Anticommuting sets for the transverse-field Ising model on an infinite decorated chain of three sites per cell

Each site has a spin ½ with Pauli matrices X, Y, Z, and a string is a product of these. H is the sum of h over all shifts of the site numbers by multiples of 3. Enclose the ground-state energy per cell, e₀, for
  (a) h = Z₁Z₂ + Z₁Z₅ + 3Z₂Z₃ + Z₂Z₆ + Z₃Z₄ + Z₃Z₆ − 4X₁ − 2X₂ − 2X₃
  (b) h = −Z₁Z₂ − Z₁Z₅ − Z₂Z₃ − 2Z₂Z₆ + 2Z₃Z₄ + 2Z₃Z₆ − 4X₁ − 5X₂ − 2X₃
  (c) h = −Z₁Z₂ − Z₁Z₅ − Z₂Z₃ − Z₂Z₆ − Z₃Z₄ − Z₃Z₆ − 2X₁ − 2X₂ − 2X₃

Bounds are rounded outwards (lower ones down, upper ones up). Percentages come from the rounded numbers as printed.

(a) Giving each term its own lowest eigenvalue, e₀ ≥ −16. After averaging the state over shifts, a string and its shifts have the same mean. These terms anticommute:
  Z₁Z₂ with X₁, X₂
  Z₁Z₅ with X₁, X₅
  Z₂Z₃ with X₂, X₃
  Z₂Z₆ with X₂, X₆
  Z₃Z₄ with X₃, X₄
  Z₃Z₆ with X₃, X₆
A sum Σ aP of mutually anticommuting strings squares to Σ a², so it is at least −√(Σ a²). Splitting the terms into such groups,
  −4X₁ + Z₁Z₂ ≥ −√(16 + 1) = −√17
  −2X₂ + 3Z₂Z₃ ≥ −√(4 + 9) = −√13
  −2X₃ + Z₃Z₄ ≥ −√(4 + 1) = −√5
  Z₁Z₅ + Z₂Z₆ + Z₃Z₆ ≥ −3 (term by term)
and e₀ ≥ −3 − √5 − √13 − √17 ≥ −12.9648.

Putting a = ⟨P⟩ gives Σ⟨P⟩² ≤ 1 on any such set. These inequalities can be added with weights, even where the sets overlap. The weighted sets
  4 × {Z₁Z₂, X₁}
  4 × {Z₂Z₃, X₂}
  5 × {Z₂Z₃, X₃}
  4 × {Z₃Z₄, X₄}
  4 × {Z₁Z₅, X₁}
  3 × {Z₂Z₆, X₂}
  3 × {Z₃Z₆, X₃}
add up to 4⟨Z₁Z₂⟩² + 4⟨Z₁Z₅⟩² + 9⟨Z₂Z₃⟩² + 3⟨Z₂Z₆⟩² + 4⟨Z₃Z₄⟩² + 3⟨Z₃Z₆⟩² + 12⟨X₁⟩² + 7⟨X₂⟩² + 8⟨X₃⟩² ≤ 27. By Cauchy–Schwarz, with each squared coupling divided by its coefficient in that sum,
  ⟨h⟩² ≤ 27·(1/4 + 1/4 + 9/9 + 1/3 + 1/4 + 1/3 + 16/12 + 4/7 + 4/8) = 3645/28,
so e₀ ≥ −27√35/14 ≥ −11.4096.

For an upper bound, take the state (unnormalized, with Z = 1 on ↑), repeated every three sites:
  3|↑↑↑⟩ + 4|↑↑↓⟩ + 7|↑↓↑⟩ + 6|↑↓↓⟩ + 5|↓↑↑⟩ + 6|↓↑↓⟩ + 3|↓↓↑⟩ + 3|↓↓↓⟩ on sites 2, 3 and 4, with ⟨X₂⟩ = ⟨X₃⟩ = 52/63, ⟨Z₂⟩ = 31/189, ⟨Z₃⟩ = −17/189, ⟨X₄⟩ = 62/63, ⟨Z₄⟩ = −5/189, ⟨Z₂Z₃⟩ = −103/189, ⟨Z₃Z₄⟩ = −31/189
A term's mean is the product of its parts' means in the blocks. This gives ⟨h⟩ = (−5/189)·(31/189) + (−5/189)·(31/189) + 3·(−103/189) + (31/189)·(−17/189) − 31/189 + (−17/189)·(−17/189) − 4·(62/63) − 2·(52/63) − 2·(52/63) ≤ −9.0523.

Hence −11.4096 ≤ e₀ ≤ −9.0523, a gap of 26% of the trial energy's depth below the spectrum's mean (at 0). A ring of 12 sites gives −9.377 (uncertified).

(b) Term by term, e₀ ≥ −20. Grouping the terms,
  −5X₂ − 2Z₂Z₆ ≥ −√(25 + 4) = −√29
  −2X₃ + 2Z₃Z₆ ≥ −√(4 + 4) = −2√2
  −4X₄ + 2Z₃Z₄ ≥ −√(16 + 4) = −2√5
  −Z₁Z₂ − Z₂Z₃ − Z₁Z₅ ≥ −3 (term by term)
and e₀ ≥ −3 − 2√2 − 2√5 − √29 ≥ −15.6858.

The weighted sets
  1 × {Z₁Z₂, X₁}
  1 × {Z₂Z₃, X₂}
  2 × {Z₃Z₄, X₄}
  1 × {Z₁Z₅, X₅}
  2 × {Z₂Z₆, X₂}
  2 × {Z₃Z₆, X₃}
add up to ⟨Z₁Z₂⟩² + ⟨Z₁Z₅⟩² + ⟨Z₂Z₃⟩² + 2⟨Z₂Z₆⟩² + 2⟨Z₃Z₄⟩² + 2⟨Z₃Z₆⟩² + 3⟨X₁⟩² + 4⟨X₂⟩² + 2⟨X₃⟩² ≤ 9. By Cauchy–Schwarz,
  ⟨h⟩² ≤ 9·(1 + 1 + 1 + 4/2 + 4/2 + 4/2 + 16/3 + 25/4 + 4/2) = 813/4,
so e₀ ≥ −√813/2 ≥ −14.2566.

For an upper bound, take the state, repeated every three sites:
  3|↑↑↑⟩ + 4|↑↑↓⟩ + 3|↑↓↑⟩ + 2|↑↓↓⟩ + 2|↓↑↑⟩ + 3|↓↑↓⟩ + 4|↓↓↑⟩ + 3|↓↓↓⟩ on sites 2, 6 and 7, with ⟨X₂⟩ = ⟨X₇⟩ = 18/19, ⟨Z₂⟩ = ⟨Z₆⟩ = ⟨Z₇⟩ = 0, ⟨X₆⟩ = 17/19, ⟨Z₂Z₆⟩ = 6/19, ⟨Z₆Z₇⟩ = −6/19
This gives ⟨h⟩ = −2·(6/19) + 2·(−6/19) − 4·(18/19) − 5·(18/19) − 2·(17/19) = −220/19 ≤ −11.5789.

Hence −14.2566 ≤ e₀ ≤ −11.5789, a gap of 23% of the trial energy's depth below the spectrum's mean (at 0). A ring of 12 sites gives −12.269.

(c) Term by term, e₀ ≥ −12. Grouping the terms,
  −2X₁ − Z₁Z₂ ≥ −√(4 + 1) = −√5
  −2X₂ − Z₂Z₃ ≥ −√(4 + 1) = −√5
  −2X₃ − Z₃Z₄ ≥ −√(4 + 1) = −√5
  −Z₁Z₅ − Z₂Z₆ − Z₃Z₆ ≥ −3 (term by term)
and e₀ ≥ −3 − 3√5 ≥ −9.7083.

The weighted sets
  1 × {Z₁Z₂, X₁}
  1 × {Z₂Z₃, X₂}
  1 × {Z₃Z₄, X₃}
  1 × {Z₁Z₅, X₁}
  1 × {Z₂Z₆, X₂}
  1 × {Z₃Z₆, X₃}
add up to ⟨Z₁Z₂⟩² + ⟨Z₁Z₅⟩² + ⟨Z₂Z₃⟩² + ⟨Z₂Z₆⟩² + ⟨Z₃Z₄⟩² + ⟨Z₃Z₆⟩² + 2⟨X₁⟩² + 2⟨X₂⟩² + 2⟨X₃⟩² ≤ 6. By Cauchy–Schwarz,
  ⟨h⟩² ≤ 6·(1 + 1 + 1 + 1 + 1 + 1 + 4/2 + 4/2 + 4/2) = 72,
so e₀ ≥ −6√2 ≥ −8.4853.

For an upper bound, take these blocks side by side, repeated every three sites:
  3|↑⟩ + |↓⟩ on site 1, with ⟨X₁⟩ = 3/5, ⟨Z₁⟩ = 4/5
  4|↑⟩ + |↓⟩ on site 2, with ⟨X₂⟩ = 8/17, ⟨Z₂⟩ = 15/17
  5|↑⟩ + |↓⟩ on site 3, with ⟨X₃⟩ = 5/13, ⟨Z₃⟩ = 12/13
This gives ⟨h⟩ = −(4/5)·(15/17) − (4/5)·(15/17) − (15/17)·(12/13) − (15/17)·(12/13) − (12/13)·(4/5) − (12/13)·(12/13) − 2·(3/5) − 2·(8/17) − 2·(5/13) ≤ −7.5416.

Hence −8.4853 ≤ e₀ ≤ −7.5416, a gap of 13% of the trial energy's depth below the spectrum's mean (at 0). A ring of 12 sites gives −7.588.